Ground state of 30 particles with the Yukawa repulsion exp(−0.5r)/r in a 3D harmonic trap

30 identical classical particles move in 3 dimensions, each with the energy U = ρ²/2 at distance ρ from the centre. Each of the 435 pairs adds v = exp(−0.5r)/r, with r the straight-line distance. Enclose the lowest energy E₀ over all configurations.

Bounds are rounded outwards (lower ones down, upper ones up). Gaps come from the printed bounds.

The tangent in r² at r = 2.65 gives v ≥ 0.2169 − 0.016605r² (rounded outwards). As Σ_pairs r² ≤ 30 Σρ², each particle is left with U − 0.49815ρ² ≥ 0, and E₀ ≥ 94.3.

The best of 600 numerical descents (point group C2), with its particles grouped by ρ, and with distances and energies from the unrounded positions:
particles | ρ | nearest r | ΣU | Σv within
4 | 0.84 to 0.87 | 1.37 to 1.39 | 1.46 | 2.14
26 | 2.06 to 2.2 | 1.37 to 1.5 | 57.93 | 38.13
Pairs between rows add 17.58. The total, verified and rounded up, gives E₀ ≤ 117.24.

Let K(x, x′) = Σ_m K_m(ρ, ρ′) P_m(cos γ), with Legendre polynomials of the angle γ at the centre. If each K_m is a positive semidefinite form in a few functions of ρ, then Σ_ij K, with i = j included, is a sum of squares. Subtracting it and sharing the one-body terms among the pairs gives E₀ ≥ 435 min [v − 2K(x, x′) + W(x) + W(x′)] with W = [U − K(x, x)]/29. With functions adapted to the trial configuration above, a semidefinite program picks K at sampled positions, and the minimum is then bounded rigorously on small cells, and far out by the growth of U. Its dual, the relaxed optimum, is a pair distribution that no configuration need have. The table gives its (uncertified) particle count and mean ρ in zones cut midway between the rows above. Gaps are relative to 30a|v′(a)| = 17.9, with a = 1.41 the median nearest distance.
functions for m = 0, 1, … | relaxed optimum | lower bound | gap | seconds
3 1 1 1 | 2.38 at 0.98, 27.62 at 1.84 | 104.9 | 69% | 5.2
4 3 2 1 1 1 | 0.82 at 0.65, 29.18 at 1.94 | 113.81 | 19% | 5.4
5 3 3 2 2 1 1 1 | 3.39 at 0.84, 26.61 at 2.07 | 116.61 | 3.5% | 6.6
6 4 4 3 3 2 2 2 1 1 | 4.02 at 0.86, 25.98 at 2.11 | 117.09 | 0.84% | 11
7 5 5 4 4 3 3 2 2 2 2 1 1 | 4.02 at 0.86, 25.98 at 2.11 | 117.11 | 0.73% | 7.5

A harmonic costs nothing on a thin shell where its own sum vanishes. On the trial's largest row, the unrounded angles give Σ_ij P_m(cos γ) = 0.001, 0.004, 0.29, 0.13, 0.32, 0.24, 1.31, 21.3, 125.44, 47.05, 9.31, 3.29 for m = 1 to 12. Of the best kernel's gap of 0.13 (with shares from unrounded values), 33% is the trial's Σ_ij K, led by m = 8 (13%), m = 5 (6%), m = 4 (4%) and m = 7 (4%). Passing from sampled positions to whole cells loses 14%, and the rest is pairs above the minimum.

The number n of particles with ρ < 1.4375 is 4 in the trial and 4.02 in the best kernel's relaxed optimum. Once n is fixed, pairs with two, one or no particles there can have separate minima. For n = 4 a new kernel gives 6 × 0.26935 + 104 × 0.26882 + 325 × 0.26936 ≥ 117.11. One more kernel is made for n = 0 to 3 together and one for n = 5 to 30 together (29 s in all), and each n takes the best bound from any kernel, the earlier ones included:
n | E, at least
0 to 1 | 117.30
2 | 117.25
3 | 117.17
4 | 117.11
5 | 117.15
6 | 117.21
7 to 30 | 117.27
Bounds above 117.24 rule out all but n = 3 to 6 for a ground state. In all, 117.11 ≤ E₀ ≤ 117.24, a gap of 0.73% against the tangent's 128%.